Blume–Capel model on the kagome lattice, with J₁, J₂, J₃ and D

The infinite kagome lattice consists of the integer points (x, y) with x and y not both even, with metric R² = x² + xy + y². Each site has a spin S = 0 or ±1, and H = Σ J SᵢSⱼ + Σ D Sᵢ², counting each pair once, with couplings labelled by symmetry class.

class | R² | example | pairs per site
1 | 1 | (1,0) to (0,1) | 2
2 | 3 | (−1,0) to (0,1) | 2
3 | 4 | (0,1) to (2,1), a site at its midpoint | 2

Bound the ground-state energy per site, E₀, for (J₁, J₂, J₃, D) = (5, −1, 1, 4), (12, 11, 8, 18), (5, 2, 1, −1), (20, 3, 5, −1), (−20, 10, 3, 10), (5, 1, 2, 2) and (4, 2, 1, 1).

With spatial averages Q = ⟨S²⟩ and C = ⟨SᵢSⱼ⟩, the energy per site is E = 2J₁C₁ + 2J₂C₂ + 2J₃C₃ + DQ. An inequality that holds in every state of a small cluster can be averaged over all the cluster's symmetry images. That makes it a linear constraint on these moments in any configuration, periodic or not. Below, a, b, c, … are the values on a cluster's sites, in order, and brackets give the classes of their pairs. Each step adds a constraint that the last optimum violates, and minimizes E again. The steps were picked from a wider search, with the final certificate known.

For (5, −1, 1, 4), E = 4Q + 10C₁ − 2C₂ + 2C₃. Term by term, E ≥ −14 at the moments (Q, C₁, C₂, C₃) = (0, −1, 1, −1).
On the pair a (−1,0), b (0,1) [in class 2], the integer N = b−a has ⟨N⟩ = 0 and ⟨N²⟩ = 2Q − 2C₂, so N(N−1) ≥ 0 gives L₁ = Q − C₂ ≥ 0. It was −1 at the last optimum; now linear programming gives E ≥ −12 at (0, −1, 0, −1).
On (0,1), (2,1) [in class 3], a² + b² + 2ab ≥ 0 in all 3² states, so L₂ = Q + C₃ ≥ 0. It was −1; now E ≥ −10 at (0, −1, 0, 0).
On (1,0), (0,1) [in class 1], a² + b² + 2ab ≥ 0 in all 3² states, so L₃ = Q + C₁ ≥ 0. It was −1, but (1, −1, 1, −1) still reaches −10.
On the equilateral triangle a (1,0), b (0,1), c (1,1) [all pairs in class 1], ab + ac + bc ≥ −1 in all 3³ states, so L₄ = 1 + 3C₁ ≥ 0. It was −2; now E ≥ −10/3 at (1/3, −1/3, 1/3, −1/3).
On (0,1), (1,1), (2,1) [ab, bc in class 1; ac in 3], a² + c² + ab + 2ac + bc ≥ 0 in all 3³ states, so L₅ = Q + C₁ + C₃ ≥ 0. It was −1/3; now E ≥ −8/3 at (1/3, −1/3, 1/3, 0).
The certificate is E + 8/3 = 2L₁ + (8/3)L₄ + 2L₅, in which no term is negative. From above, a search of periodic cells suggests S = −1 where x − y ≡ 0 mod 3; S = +1 for 1; otherwise S = 0 (9-site √3×√3 cell). Per cell SᵢSⱼ sums to −6 over 18, 12 over 18 and −6 over 18 pairs, and the moments are (2/3, −1/3, 2/3, −1/3), so E₀ = −8/3.
Relative to the ordering energy (a uniformly random configuration’s energy minus this one’s), 8/3 + 8/3 = 16/3, the gap went 213%, 175%, 138%, 138%, 13%, 0, and dropping one constraint reopens it to 25% (L₁), 100% (L₄) or 13% (L₅). The simpler choice of S = −1 where 2x + y ≡ 0, 3 mod 4; otherwise S = +1 (6-site cell) has moments (1, −1/3, 1/3, −1/3), so the certificate's nonzero terms are L₁ = 2/3 and L₅ = 1/3, and it lies 2·(2/3) + 2·(1/3) = 2 above the lower bound.

For (12, 11, 8, 18), E = 18Q + 24C₁ + 22C₂ + 16C₃. With L₁ to L₅, E ≥ −24 at (1/3, −1/3, −1, 0).
On (1,−1), (−1,0), (0,1) [all pairs in class 2], ab + ac + bc ≥ −1 in all 3³ states, so L₆ = 1 + 3C₂ ≥ 0. It was −2; now E ≥ −28/3 at (1/3, −1/3, −1/3, 0).
On the rectangle a (1,0), b (0,1), c (2,1), d (1,2), add these lines, whose means follow the arrows:
  a² + b² + c² + d² → 4Q
  2(ab + cd) → 4C₁
  2(ac + bd) → 4C₂
  2(ad + bc) → 4C₃
Over 3⁴ states the least sum is 0, so L₇ = Q + C₁ + C₂ + C₃ ≥ 0. It was −1/3; now E ≥ −4 at (1/3, −1/3, −1/3, 1/3).
On a (1,0), b (0,1), c (1,1), d (2,1), e (1,2), add:
  a² + b² + d² + e² → 4Q
  2(ab + de) + ac + bc + cd + ce → 8C₁
  2(ad + be) → 4C₂
  2(ae + bd) → 4C₃
Over 3⁵ states the least sum is 0, so L₈ = Q + 2C₁ + C₂ + C₃ ≥ 0. It was −1/3; now E ≥ −2 at (0, 0, −1/3, 1/3).
On the sites of L₆, a² + b² + c² + 2ab + 2ac + 2bc ≥ 0 in all 3³ states, so L₉ = Q + 2C₂ ≥ 0. It was −2/3; now E ≥ −2/3 at (2/3, 0, −1/3, −1/3).
The certificate is E + 2/3 = (2/3)L₆ + 8L₇ + 8L₈ + 2L₉. Take S = −1 where 3x + y ≡ 1, 3 mod 8; S = +1 for 5, 7; otherwise S = 0 (12-site cell). Per cell SᵢSⱼ sums to 0 over 24, −8 over 24 and −8 over 24 pairs, which matches the optimum, so E₀ = −2/3.
Relative to the ordering energy, 12 + 2/3 = 38/3, the gap went 184%, 68%, 26%, 11%, 0, and dropping one constraint reopens it to 2.6% (L₆), 11% (L₇), 21% (L₈) or 11% (L₉). For general couplings the multipliers are (2J₂ + 2J₃ − 2D)/3 on L₆, 4J₃ − 2J₁ on L₇, 2J₁ − 2J₃ on L₈ and D − 2J₃ on L₉. Varying J₂ alone, the proof holds for J₂ ≥ 10. Below 10 the structure is beaten by S = 0 everywhere, with moments (0, 0, 0, 0).

For (5, 2, 1, −1), E = −Q + 10C₁ + 4C₂ + 2C₃. With L₁ to L₉, E ≥ −17/3 at (1, −1/3, −1/3, 0).
On the sites of L₈, add:
  ab + ac + bc + cd + ce + de → 6C₁
  ad + be → 2C₂
  ae + bd → 2C₃
Over 3⁵ states the least sum is −2, so L₁₀ = 1 + 3C₁ + C₂ + C₃ ≥ 0. It was −1/3; now E ≥ −5 at (1, −1/3, −1/3, 1/3).
The certificate is E + 5 = (4/3)L₄ + (2/3)L₆ + 2L₁₀ + (1 − Q). Take S = −1 at (1,0), (0,1), (0,3); otherwise S = +1, with periods (2,0), (−2,4) (6-site cell). Per cell SᵢSⱼ sums to −4 over 12, −4 over 12 and 4 over 12 pairs, which matches the optimum, so E₀ = −5.
Relative to the ordering energy, −2/3 + 5 = 13/3, the gap went 15%, 0, and dropping one constraint reopens it to 21% (L₄), 7.7% (L₆) or 15% (L₁₀). As C₃ = 1/3 − L₄ − (1/3)L₆ + L₁₀, any configuration within ε of E₀ has 1/3 − (3/4)ε ≤ C₃ ≤ 1/3 + (1/2)ε.

For (20, 3, 5, −1), E = −Q + 40C₁ + 6C₂ + 10C₃. With L₁ to L₁₀, E ≥ −17 at (1, −1/3, 2/3, −2/3).
On the sites of L₅, ab + ac + bc ≥ −1 in all 3³ states, so L₁₁ = 1 + 2C₁ + C₃ ≥ 0. It was −1/3; now E ≥ −47/3 at (1, −1/3, 1/3, −1/3).
The certificate is E + 47/3 = (14/3)L₄ + 6L₁₀ + 4L₁₁ + (1 − Q). Take S = −1 where 2x + y ≡ 0, 3 mod 4; otherwise S = +1 (6-site cell). Per cell SᵢSⱼ sums to −4 over 12, 4 over 12 and −4 over 12 pairs, which matches the optimum, so E₀ = −47/3.
Relative to the ordering energy, −2/3 + 47/3 = 15, the gap went 8.9%, 0, and dropping one constraint reopens it to 62% (L₄), 13% (L₁₀) or 8.9% (L₁₁). For general couplings the multipliers are (2J₁ − 2J₂ − 4J₃)/3 on L₄, 2J₂ on L₁₀, 2J₃ − 2J₂ on L₁₁ and −D on (1 − Q). Varying J₃ alone, the proof holds for 3 ≤ J₃ ≤ 17/2. Below 3 the structure is beaten by S = −1 at (1,0), (0,1), (0,3); otherwise S = +1, with periods (2,0), (−2,4) (6-site cell), with moments (1, −1/3, −1/3, 1/3). Above 17/2 it is beaten by S = −1 at (1,0), (3,0), (0,1), (1,1), (0,3), (3,3); otherwise S = +1, with periods (4,0), (0,4) (12-site 2×2 cell), with moments (1, 0, 0, −1).

For (−20, 10, 3, 10), E = 10Q − 40C₁ + 20C₂ + 6C₃. With L₁ to L₁₁, E ≥ −44 at (2/3, 1, −1/3, −2/3).
On the sites of L₃, (a−b)(a−b−1) ≥ 0 gives L₁₂ = Q − C₁ ≥ 0. It was −1/3; now E ≥ −128/3 at (1, 1, −1/3, −1).
On (1,0), (−1,1), (0,1) [ac, bc in 1; ab in 2], ab − ac − bc ≥ −1 in all 3³ states, so L₁₃ = 1 − 2C₁ + C₂ ≥ 0. It was −4/3; now E ≥ −92/5 at (2/5, 2/5, −1/5, −2/5).
On the sites of L₁₃, a² + b² + 2c² + 2ab − 3ac − 3bc ≥ 0 in all 3³ states, so L₁₄ = 2Q − 3C₁ + C₂ ≥ 0. It was −3/5; now E ≥ −52/3 at (2/3, 1/3, −1/3, −2/3).
On the sites of L₈, add:
  2c² + a² + b² + d² + e² → 6Q
  2(ab + de) − 3(ac + bc + cd + ce) → −8C₁
  2(ad + be) → 4C₂
  2(ae + bd) → 4C₃
Over 3⁵ states the least sum is 0, so L₁₅ = 3Q − 4C₁ + 2C₂ + 2C₃ ≥ 0. It was −4/3; now E ≥ −40/3 at (2/3, 1/3, −1/3, 0).
The certificate is E + 40/3 = (1/9)L₉ + (40/3)L₁₃ + (4/9)L₁₄ + 3L₁₅. Take S = −1 where y ≡ 1 mod 4; S = +1 for 3; otherwise S = 0 (6-site cell). Per cell SᵢSⱼ sums to 4 over 12, −4 over 12 and 0 over 12 pairs, which matches the optimum, so E₀ = −40/3.
Relative to the ordering energy, 20/3 + 40/3 = 20, the gap went 153%, 147%, 25%, 20%, 0, and dropping one constraint reopens it to 29% (L₁₃), 1.3% (L₁₄) or 20% (L₁₅). Dropping just L₉ costs nothing. For general couplings the multipliers are (4J₁ + 8J₂ − 3J₃ + D)/9 on L₉, (2J₂ − 2J₁ − 2D)/3 on L₁₃, (4D − 2J₁ − 4J₂ − 12J₃)/9 on L₁₄ and J₃ on L₁₅. Varying J₃ alone, the proof holds for 0 ≤ J₃ ≤ 10/3.

For (5, 1, 2, 2), E = 2Q + 10C₁ + 2C₂ + 4C₃. With L₁ to L₁₅, E ≥ −8/3 at (2/3, −1/3, 1/3, −1/3).
On a (2,−1), b (1,0), c (3,0), d (0,1), e (1,1), f (2,1), g (1,2), add:
  2(b² + d² + e² + f² + g²) + a² + c² → 12Q
  5(bd + be + de + ef + eg + fg) + 2(ab + cf) → 34C₁
  4(bf + dg) + ae + ce − 2ac → 8C₂
  4(bg + df) + 2(ad + cg) → 12C₃
Over 3⁷ states the least sum is −2, so L₁₆ = 1 + 6Q + 17C₁ + 4C₂ + 6C₃ ≥ 0. It was −4/3; now E ≥ −16/7 at (6/7, −1/7, 1/7, −5/7).
On a cluster of 9 sites, optimized weights (not listed), checked on all 3⁹ states, give L₁₇ = 2 + 104Q + 235C₁ + 71C₂ + 104C₃ ≥ 0. It was −46/7; now E ≥ −9/4 at (7/8, −1/4, 1/4, −1/2).
The certificate is E + 9/4 = (121/184)L₁₀ + (247/184)L₁₁ + (11/46)L₁₆ + (1/184)L₁₇. Take S = 0 at (3,−1), (1,0); S = +1 at (0,−1), (1,−1), (4,−1), (−1,1), (0,1), (3,1), (1,2), (3,2), (1,3), (4,3), (−1,4), (3,4); otherwise S = −1, with periods (6,0), (0,6) (27-site 3×3 cell). Per cell SᵢSⱼ sums to −18 over 54, 19 over 54 and −18 over 54 pairs, and the moments are (25/27, −1/3, 19/54, −1/3), so −9/4 ≤ E₀ ≤ −19/9. The gap, (121/184)·(1/54) + (11/46)·(8/27) + (1/184)·(185/18) = 5/36, comes from L₁₀ = 1/54, L₁₆ = 8/27 and L₁₇ = 185/18. The search did not close it.
Relative to the ordering energy, 4/3 + 19/9 = 31/9, the gap went 16%, 5.1%, 4.0%, and dropping one constraint widens it to 7.6% (L₁₀), 16% (L₁₁), 6.1% (L₁₆) or 5.1% (L₁₇). The simpler choice of S = −1 at (1,0), (3,0), (0,1), (1,1), (0,3), (3,3); otherwise S = +1, with periods (4,0), (0,4) (12-site 2×2 cell) has moments (1, 0, 0, −1), so the certificate's nonzero terms are L₁₆ = 1 and L₁₇ = 2, and it lies (11/46)·1 + (1/184)·2 = 1/4 above the lower bound.

For (4, 2, 1, 1), E = Q + 8C₁ + 4C₂ + 2C₃. With L₁ to L₁₇, E ≥ −8/3 at (2/3, −1/3, −1/3, 1/3).
On a cluster of 9 sites, optimized weights (not listed), checked on all 3⁹ states, give L₁₈ = 53 + 52Q + 277C₁ + 86C₂ + 64C₃ ≥ 0. It was −12; now E ≥ −95/39 at (35/39, −1/3, −1/3, 1/3).
The certificate is E + 95/39 = (19/156)L₄ + (41/78)L₆ + (10/13)L₁₀ + (1/52)L₁₈. Take S = 0 at (0,1), (1,4); S = −1 at (1,−2), (2,−1), (−1,0), (1,0), (3,0), (3,1), (−1,2), (1,2), (1,3), (3,3), (1,5); otherwise S = +1, with periods (4,−4), (2,6) (24-site cell). Per cell SᵢSⱼ sums to −16 over 48, −16 over 48 and 16 over 48 pairs, and the moments are (11/12, −1/3, −1/3, 1/3), so −95/39 ≤ E₀ ≤ −29/12. The gap, (1/52)·1 = 1/52, comes from L₁₈ = 1. The search did not close it.
Relative to the ordering energy, 2/3 + 29/12 = 37/12, the gap went 8.1%, 0.62%, and dropping one constraint widens it to 1.4% (L₄), 8.1% (L₆), 5.0% (L₁₀) or 8.1% (L₁₈). The simpler choice of S = 0 at (0,1), (1,5); S = −1 at (0,−1), (1,0), (1,2), (0,3), (0,5); otherwise S = +1, with periods (2,0), (−4,8) (12-site cell) has moments (5/6, −1/3, −1/3, 5/12), so the certificate's nonzero terms are L₁₀ = 1/12 and L₁₈ = 2, and it lies (10/13)·(1/12) + (1/52)·2 = 4/39 above the lower bound.

The searches whose results were kept took 1 s.